Limits on short-range order in an alloy on the bcc lattice

The infinite bcc lattice consists of the integer points (x, y, z) with all three coordinates even or all odd, with metric R² = x² + y² + z². A fraction θ of the sites hold solute atoms (n = 1), and the rest host atoms (n = 0). Each symmetry class of pairs has a mean P = ⟨nᵢnⱼ⟩ and a Warren–Cowley parameter α = (P − θ²)/(θ − θ²).

class | R² | example | pairs per site
1 | 3 | (0,0,0) to (1,1,1) | 4
3 | 8 | (0,0,0) to (2,2,0) | 6
4 | 11 | (0,0,0) to (3,1,1) | 12
5 | 12 | (0,0,0) to (2,2,2) | 4

Bound α₅ from both sides, over all arrangements with (θ, α₁, α₃, α₄) = (1/6, −0.05, −0.2, −0.05), (1/3, −0.5, 0.35, −0.4), (1/6, 0.7, 0.7, 0.8) or (1/4, −0.25, −0.05, 0).

An inequality that holds in every state of a small cluster can be averaged over all the cluster's symmetry images. That makes it a linear constraint on the moments (θ, P₁, P₃, P₄, P₅) in any configuration, periodic or not. Below, a, b, c, … are the values on a cluster's sites, in order, and brackets give the classes of their pairs. Coexisting domains of periodic structures attain any weighted mean of their moments.

For (1/6, −0.05, −0.2, −0.05), P = (1 + 5α)/36.
Trivially P₁ ≥ 0, so α₁ ≥ −1/5. Let I be the pure host, with moments (0, 0, 0, 0, 0). Let II be solute atoms only at (3,3,−1), (0,−2,0), (−2,0,0), (0,0,0), (2,0,0), (4,0,0), (0,2,0), (0,4,0), (3,3,1), (5,3,1), (3,5,1), (4,0,2), (0,4,2), (1,−1,3), (−1,1,3), (1,1,3), (1,1,5), with periods (4,4,4), (4,−4,4), (−4,4,4) (64-site cell, space group Im-3m), with moments (17/64, 0, 1/16, 3/32, 1/32). The mixture (19/51) I + (32/51) II attains it.
On the pair a (0,0,0), b (1,1,1) [in class 1], L₁ = ⟨a(1−b)⟩ = θ − P₁ ≥ 0.
P₁ = θ − L₁ ≤ 1/6, so α₁ ≤ 1. Let III be the pure solute, with moments (1, 1, 1, 1, 1). The mixture (5/6) I + (1/6) III attains it.

Now fix α₁ = −0.05, so that P₁ = 1/48.
Trivially P₃ ≥ 0, so α₃ ≥ −1/5. Let IV be solute atoms only at (0,0,−2), (−1,−1,−1), (−1,1,−1), (0,0,0), (1,3,1), (2,2,2), (2,4,2), (5,1,3), (0,0,4), (4,0,4), (2,2,6), with periods (3,3,−3), (−3,3,3), (7,3,7) (63-site cell, space group Fmm2), with moments (11/63, 5/126, 0, 1/126, 1/14). Let V be solute atoms only where 2x + z ≡ 0 mod 5 (5-site cell, space group I4/m), with moments (1/5, 0, 0, 1/15, 0). The mixture (1/10) I + (21/40) IV + (3/8) V attains it.
On (0,0,0), (2,2,0) [in class 3], L₂ = ⟨b(1−a)⟩ = θ − P₃ ≥ 0.
P₃ = θ − L₂ ≤ 1/6, so α₃ ≤ 1. Let VI be solute atoms only where x ≡ 0 mod 2 (2-site cell, B2 order), with moments (1/2, 0, 1/2, 0, 1/2). The mixture (11/16) I + (7/24) VI + (1/48) III attains it.

Now fix α₃ = −0.2, so that P₁ = 1/48 and P₃ = 0.
On the 7-site cluster a (1,1,−1), b (0,0,0), c (2,2,0), d (1,−1,1), e (−1,1,1), f (2,0,2), g (0,2,2) [ab, ac, bd, be, df, eg in class 1; ad, ae, bc, bf, bg, cf, cg, de, fg in 3; af, ag, cd, ce, dg, ef in 4], the integer N = a+b+c+d+e+f+g has ⟨N⟩ = 7θ and ⟨N²⟩ = 7θ + 12P₁ + 18P₃ + 12P₄, so (N−1)(N−2) ≥ 0 gives L₃ = 1 − 7θ + 6P₁ + 9P₃ + 6P₄ ≥ 0.
P₄ = (7θ + L₃ − 1 − 6P₁ − 9P₃)/6 ≥ 1/144, so α₄ ≥ −3/20. Let VII be solute atoms only at (0,0,0), with periods (2,0,0), (0,4,0), (0,0,4) (8-site cell, space group P4/mmm), with moments (1/8, 0, 0, 0, 0). Let VIII be solute atoms only where 3x − z ≡ 0 mod 12 (6-site cell, space group C2/m), with moments (1/6, 0, 0, 1/36, 0). The mixture (1/10) VII + (3/8) VIII + (21/40) IV only reaches −19/200.
On the tetrahedron a (0,0,−2), b (0,−2,0), c (−2,0,0), d (1,1,1) [ab, ac, bc in 3; ad, bd, cd in 4], N = a+b+c−d has ⟨N⟩ = 2θ and ⟨N²⟩ = 4θ + 6P₃ − 6P₄, so N(N−1) ≥ 0 gives L₄ = θ + 3P₃ − 3P₄ ≥ 0.
P₄ = (θ + 3P₃ − L₄)/3 ≤ 1/18, so α₄ ≤ 1/5. Let IX be solute atoms only at (0,0,0), with periods (1,1,1), (−1,3,−1), (−1,−1,3) (4-site cell, space group R-3m), with moments (1/4, 1/16, 0, 1/16, 1/4). The mixture (1/4) I + (5/12) V + (1/3) IX only reaches 3/20.

Now fix α₄ = −0.05, so that P₁ = 1/48, P₃ = 0 and P₄ = 1/48.
Trivially P₅ ≥ 0, so α₅ ≥ −1/5. Let X be solute atoms only where x − 2z ≡ 0, 1 mod 9 (9-site cell, space group C2/m), with moments (2/9, 1/18, 0, 1/27, 0). The mixture (1/48) I + (1/2) VII + (5/48) V + (3/8) X attains it.
On (0,0,0), (2,2,2) [in class 5], L₅ = ⟨a(1−b)⟩ = θ − P₅ ≥ 0.
P₅ = θ − L₅ ≤ 1/6, so α₅ ≤ 1. Let XI be solute atoms only at (0,0,0), with periods (2,2,2), (2,−2,2), (−2,2,2) (8-site cell, space group Im-3m), with moments (1/8, 0, 0, 0, 1/8). The mixture (2/3) XI + (1/3) IX attains it. These bounds on α₅ span 100% of a lone pair's range, −1/5 to 1.

For (1/3, −0.5, 0.35, −0.4), P = (1 + 2α)/9, so P₁ = 0, P₃ = 17/90 and P₄ = 1/45.
On the tetrahedron a (1,1,−1), b (0,2,0), c (−1,−1,1), d (2,0,2) [ab in 1; ad, bc, cd in 4; ac, bd in 5], N = a+b+c+d has ⟨N⟩ = 4θ and ⟨N²⟩ = 4θ + 2P₁ + 6P₄ + 4P₅, so (N−1)(N−2) ≥ 0 gives L₆ = 1 − 4θ + P₁ + 3P₄ + 2P₅ ≥ 0.
P₅ = (4θ + L₆ − 1 − P₁ − 3P₄)/2 ≥ 2/15, so α₅ ≥ 1/10. Let XII be solute atoms only where z ≡ 0 mod 4 (4-site cell, space group P4/mmm), with moments (1/4, 0, 1/12, 0, 0). Let XIII be solute atoms only where z ≡ 0 mod 3 (3-site cell, C11b order), with moments (1/3, 0, 1/9, 1/9, 0). Let XIV be solute atoms only at (0,0,0), (0,0,2), (0,2,2), with periods (2,0,0), (0,4,0), (0,0,4) (8-site cell, space group P4/mmm), with moments (3/8, 0, 1/4, 0, 1/4). The mixture (2/5) XII + (1/5) XIII + (4/15) XIV + (2/15) VI attains it.
On a (1,−1,−1), b (−1,1,−1), c (3,1,−1), d (1,3,−1), e (0,0,0), f (2,0,0), g (0,2,0), k (2,2,0), l (1,−1,1), m (−1,1,1), o (3,1,1), p (1,3,1), r (0,0,2), s (2,0,2), t (0,2,2), u (2,2,2), add these lines, whose means follow the arrows:
  4(a + b + c + d) + 2(e + f + g + k + r + s + t + u) → 32θ
  5(lr + ls + mr + mt + os + ou + pt + pu) + 3(el + em + fl + fo + gm + gp + ko + kp) → 64P₁
  2(lm + lo + mp + op) − (ru + st) − 3(ek + fg) → 0, in class 3
  −2(ar + as + br + bt + cs + cu + dt + du + eo + ep + fm + fp + gl + go + kl + km + lt + lu + ms + mu + or + ot + pr + ps) → −48P₄
  −2(am + ao + bl + bp + cl + cp + dm + do) − 4(eu + ft + gs + kr) → −32P₅
  2(er + fs + gt + ku) − 2(al + bm + co + dp) → 0, in a further class 2, with R² = 4
Over 2¹⁶ states the least sum is 0, so L₇ = 2θ + 4P₁ − 3P₄ − 2P₅ ≥ 0.
P₅ = (2θ + 4P₁ − 3P₄ − L₇)/2 ≤ 3/10, so α₅ ≤ 17/20. Let XV be solute atoms only where 3x − z ≡ 0 mod 8 (4-site cell, space group Immm), with moments (1/4, 0, 1/24, 1/12, 1/8). Let XVI be solute atoms only at (0,0,0), with periods (0,2,0), (2,0,2), (2,0,−2) (4-site cell, space group P4/mmm), with moments (1/4, 0, 1/12, 0, 1/4). Let XVII be solute atoms only at (0,0,0), (2,0,0), (0,2,0), with periods (2,2,2), (2,−2,2), (−2,2,2) (8-site cell, space group Im-3m), with moments (3/8, 0, 1/4, 0, 3/8). The mixture (4/15) XV + (2/15) XVI + (8/15) XVII + (1/15) VI attains it. These bounds on α₅ span 50% of a lone pair's range, −1/2 to 1. They rule out α₅ = 0.

For (1/6, 0.7, 0.7, 0.8), P = (1 + 5α)/36, so P₁ = 1/8, P₃ = 1/8 and P₄ = 5/36.
On a (1,−1,−1), b (−1,1,−1), c (0,0,0), d (2,0,0), e (0,2,0), f (2,2,0), g (−1,−1,1), k (0,0,2), l (2,0,2), m (0,2,2), o (2,2,2), add:
  a + b + c + g + o → 5θ
  ac + bc + cg − (ad + be + gk) → 0, in class 1
  ab + ag + bg + de + dk + ek + fl + fm + lm − (cf + cl + cm + do + eo + ko) → 3P₃
  −(ae + af + ak + al + bd + bf + bk + bm + dg + eg + gl + gm) → −12P₄
  co + dm + el + fk → 4P₅
  df + dl + ef + em + kl + km − (cd + ce + ck + fo + lo + mo) → 0, in class 2
  ao + bo + go − (am + bl + fg) → 0, in a further class 7, with R² = 19
Over 2¹¹ states the least sum is 0, so L₈ = 5θ + 3P₃ − 12P₄ + 4P₅ ≥ 0.
P₅ = (12P₄ + L₈ − 5θ − 3P₃)/4 ≥ 11/96, so α₅ ≥ 5/8. Let XVIII be solute atoms only where 2x − y + 5z ≡ 0, 2, 6, 12 mod 16 (8-site cell, space group P-1), with moments (1/2, 3/16, 5/24, 5/16, 1/4). Let XIX be solute atoms only where z ≡ 0, 1 mod 4 (4-site cell, B11 order), with moments (1/2, 1/4, 1/6, 1/4, 0). The mixture (55/72) I + (1/9) XVIII + (1/36) XIX + (7/72) III only reaches 7/10.
On a (0,0,−2), b (2,0,−2), c (−1,−1,−1), d (1,−1,−1), e (−1,1,−1), f (1,1,−1), g (0,−2,0), k (2,−2,0), l (0,0,0), m (2,0,0), o (0,2,0), p (2,2,0), r (−1,−1,1), s (1,−1,1), t (−1,1,1), u (1,1,1), v (0,0,2), w (2,0,2), add:
  10(c + e + r + t) + 8(a + g + o + v) + 2(d + f + s + u) → 80θ
  8(dm + fm + ms + mu) + 5(ac + ad + ae + af + cg + dg + eo + fo + gr + gs + ot + ou + rv + sv + tv + uv) → 112P₁
  4(bl + kl + lp + lw) − 2(cf + cs + de + dr + eu + ft + ru + st) → 0, in class 3
  −5(ar + as + at + au + co + cv + do + dv + eg + ev + fg + fv + gt + gu + or + os) − 8(cm + em + mr + mt) → −112P₄
  −4(ak + ap + bg + bo + gw + kv + ow + pv) − 12(cu + dt + es + fr) → −80P₅
  2(ce + cr + df + ds + et + fu + rt + su) − 4(al + gl + lo + lv) → 0, in class 2
  4(bw + kp) − 4(av + go) → 0, in a further class 6, with R² = 16
Over 2¹⁸ states the least sum is 0, so L₉ = 5θ + 7P₁ − 7P₄ − 5P₅ ≥ 0.
P₅ = (5θ + 7P₁ − 7P₄ − L₉)/5 ≤ 53/360, so α₅ ≤ 43/50. Let XX be solute atoms only at (−1,−1,−1), (−1,1,−1), (3,1,−1), (−1,3,−1), (0,0,0), (2,0,0), (0,2,0), (2,2,0), (2,4,0), (−1,−1,1), (1,−1,1), (3,−1,1), (3,1,1), (0,0,2), (4,0,2), (0,2,2), (4,2,2), (4,4,2), (1,−1,3), (1,1,3), (3,1,3), (1,3,3), (2,4,4), (4,4,4), with periods (6,0,0), (0,6,0), (0,0,6) (54-site cell, space group P2), with moments (4/9, 4/27, 23/162, 20/81, 13/54). Let XXI be solute atoms only at (0,0,0), (2,0,0), (0,2,0), (1,−1,1), (3,1,1), (3,3,1), (−2,0,2), (−2,2,2), (0,2,2), (2,2,2), (1,−1,3), (1,1,3), (3,1,3), (−1,3,3), (0,0,4), (1,1,5), with periods (4,4,0), (4,0,4), (0,4,4) (32-site cell, space group I-42d), with moments (1/2, 3/16, 11/48, 5/16, 5/16). The mixture (199/264) I + (1/99) IX + (9/88) XX + (1/33) XXI + (41/396) III only reaches 89/110. These bounds on α₅ span 20% of a lone pair's range, −1/5 to 1. They rule out α₅ = 0.

For (1/4, −0.25, −0.05, 0), P = (1 + 3α)/16, so P₁ = 1/64, P₃ = 17/320 and P₄ = 1/16.
Trivially P₅ ≥ 0, so α₅ ≥ −1/3. Let XXII be solute atoms only where 5x − z ≡ 0, 2, 6, 20 mod 24 (12-site cell, space group Ibam), with moments (1/3, 1/6, 1/18, 1/12, 0). Let XXIII be solute atoms only where x + y + z ≡ 0, 1 mod 4 (4-site cell, B32 order), with moments (1/2, 1/4, 1/2, 1/4, 0). The mixture (601/1216) V + (47/190) XII + (1059/6080) XIII + (99/1520) XXII + (29/1520) XXIII attains it.
P₅ = (5θ + 7P₁ − 7P₄ − L₉)/5 ≤ 59/320, so α₅ ≤ 13/20. Let XXIV be solute atoms only where 3x − z ≡ 0, 2 mod 8 (4-site cell, space group Imma), with moments (1/2, 1/8, 1/4, 7/24, 1/4). The mixture (27/640) I + (153/320) XV + (87/320) XVI + (53/320) IX + (27/640) XXIV only reaches 5/8. These bounds on α₅ span 74% of a lone pair's range, −1/3 to 1.

The searches whose results were kept took 3 s.